18 free fermions in an undecomino

· · A B ·
· · C D ·
E F G H I
J K · · ·

A to K are unit squares. Spinless fermions fill the lowest 18 levels λₙ of the continuum −∇² in their union, which has hard walls. Bound each level and the total energy. How evenly do they spread?

Bounds are rounded outwards (lower ones down, upper ones up). Gaps and percentages come from the printed bounds.

With area 11, the Li–Yau bound on the sum is 2π×18²/11 ≥ 185.0. Cutting the region into rectangles, and freeing each side that isn't entirely wall, lowers every level. A rectangle's levels are π² times the sum of (half-waves/length)² along x and y:

piece | size | hard on | levels/π²
ABCD | 2×2 | left, right, top | (1/2)² + (1/4)² = 5/16; (1/2)² + (3/4)² = 13/16; 1 + (1/4)² = 17/16; 1 + (3/4)² = 25/16; (1/2)² + (5/4)² = 29/16; (3/2)² + (1/4)² = 37/16; too high: 1 + (5/4)² = 41/16
EFJK | 2×2 | left, bottom, top | (1/4)² + (1/2)² = 5/16; (3/4)² + (1/2)² = 13/16; (1/4)² + 1 = 17/16; (3/4)² + 1 = 25/16; (5/4)² + (1/2)² = 29/16; (1/4)² + (3/2)² = 37/16; too high: (5/4)² + 1 = 41/16
GHI | 3×1 | right, bottom | (1/6)² + (1/2)² = 5/18; (1/2)² + (1/2)² = 1/2; (5/6)² + (1/2)² = 17/18; (7/6)² + (1/2)² = 29/18; (1/6)² + (3/2)² = 41/18; (1/2)² + (3/2)² = 5/2; (3/2)² + (1/2)² = 5/2; too high: (5/6)² + (3/2)² = 53/18

Hard partitions raise every level:

piece | size | levels/π²
ABCDGH | 2×3 | (1/2)² + (1/3)² = 13/36; (1/2)² + (2/3)² = 25/36; 1 + (1/3)² = 10/9; (1/2)² + 1 = 5/4; 1 + (2/3)² = 13/9; 1 + 1 = 2; (1/2)² + (4/3)² = 73/36; (3/2)² + (1/3)² = 85/36; (3/2)² + (2/3)² = 97/36; 1 + (4/3)² = 25/9; (1/2)² + (5/3)² = 109/36; too high: (3/2)² + 1 = 13/4
EFJK | 2×2 | (1/2)² + (1/2)² = 1/2; (1/2)² + 1 = 5/4; 1 + (1/2)² = 5/4; 1 + 1 = 2; (1/2)² + (3/2)² = 5/2; (3/2)² + (1/2)² = 5/2; too high: 1 + (3/2)² = 13/4
I | 1×1 | 1 + 1 = 2; too high: 1 + 2² = 5

Crouzeix–Raviart levels μₙ on triangles of diameter at most h give 1/λₙ ≤ 1/μₙ + (0.1893h)² (Liu). This proves λ₂₁ ≥ 31.2, which lets the Lehmann–Goerisch method turn 20 piecewise polynomial Ritz functions into lower bounds. Level by level, there are four lower bounds and two upper ones:

n | ≥ cut | ≥ enclosing 5×4 box | ≥ Liu | ≥ Lehmann | ≤ Ritz | ≤ partitioned
1 | 2.74 | 1.01 | 3.37 | 3.39137 | 3.39138 | 3.57
2 | 3.08 | 2.19 | 4.67 | 4.68815 | 4.68816 | 4.94
3 | 3.08 | 2.86 | 6.42 | 6.44590 | 6.44592 | 6.86
4 | 4.93 | 4.04 | 9.11 | 9.20722 | 9.20726 | 10.97
5 | 8.01 | 4.16 | 10.80 | 10.87335 | 10.87338 | 12.34
6 | 8.01 | 5.94 | 11.84 | 11.90166 | 11.90167 | 12.34
7 | 9.32 | 6.02 | 12.25 | 12.31383 | 12.31385 | 12.34
8 | 10.48 | 6.93 | 12.74 | 12.81444 | 12.81446 | 14.26
9 | 10.48 | 7.13 | 15.08 | 15.19040 | 15.19043 | 19.74
10 | 15.42 | 8.78 | 17.06 | 17.19039 | 17.19042 | 19.74
11 | 15.42 | 9.10 | 19.60 | 19.73920 | 19.73921 | 19.74
12 | 15.90 | 10.26 | 19.75 | 19.93147 | 19.93151 | 20.02
13 | 17.88 | 10.48 | 21.10 | 21.32092 | 21.32101 | 23.31
14 | 17.88 | 11.44 | 23.01 | 23.29050 | 23.29065 | 24.68
15 | 22.48 | 11.86 | 24.21 | 24.49091 | 24.49107 | 24.68
16 | 22.82 | 12.33 | 24.76 | 25.03320 | 25.03343 | 26.60
17 | 22.82 | 13.42 | 26.24 | 26.50905 | 26.50959 | 27.42
18 | 24.67 | 14.82 | 28.64 | 28.99336 | 28.99494 | 29.89

Below, bracketing sums the cut and partitioned columns, and the finer Liu row and the last row sum theirs. The other rows are separate runs. Rows with a polynomial degree use Lehmann–Goerisch and Ritz, on meshes that are plain or graded towards the re-entrant corners. Liu's totals are compared with the last upper bound.

method | size | total ≥ | total ≤ | gap/upper | time
bracketing | 3 and 3 pieces | 235 | 314 | 25% | –
Liu, h = 0.35 | 492 edges | 258.5 | – | 12% | 60 ms
Liu, h = 0.088 | 8304 edges | 290.6 | – | 0.93% | 1.5 s
degree 2 | 141 functions | no bound, as Ritz value 20 is 32.60 | 305.6 | – | 10 ms
degree 3 | 343 functions | 287.4 | 294.1 | 2.3% | 50 ms
degree 3, graded | 649 functions | 289.8 | 293.8 | 1.4% | 70 ms
degree 5, graded | 2751 functions | 293.3253 | 293.3284 | 0.0011% | 0.2 s

A uniform gas would have 1.64 particles per unit area. The trial determinant has these densities, uncertified:

   ·    · 1.55 1.49    ·
   ·    · 1.91 1.95    ·
1.49 1.86 1.74 1.76 1.08
1.60 1.57    ·    ·    ·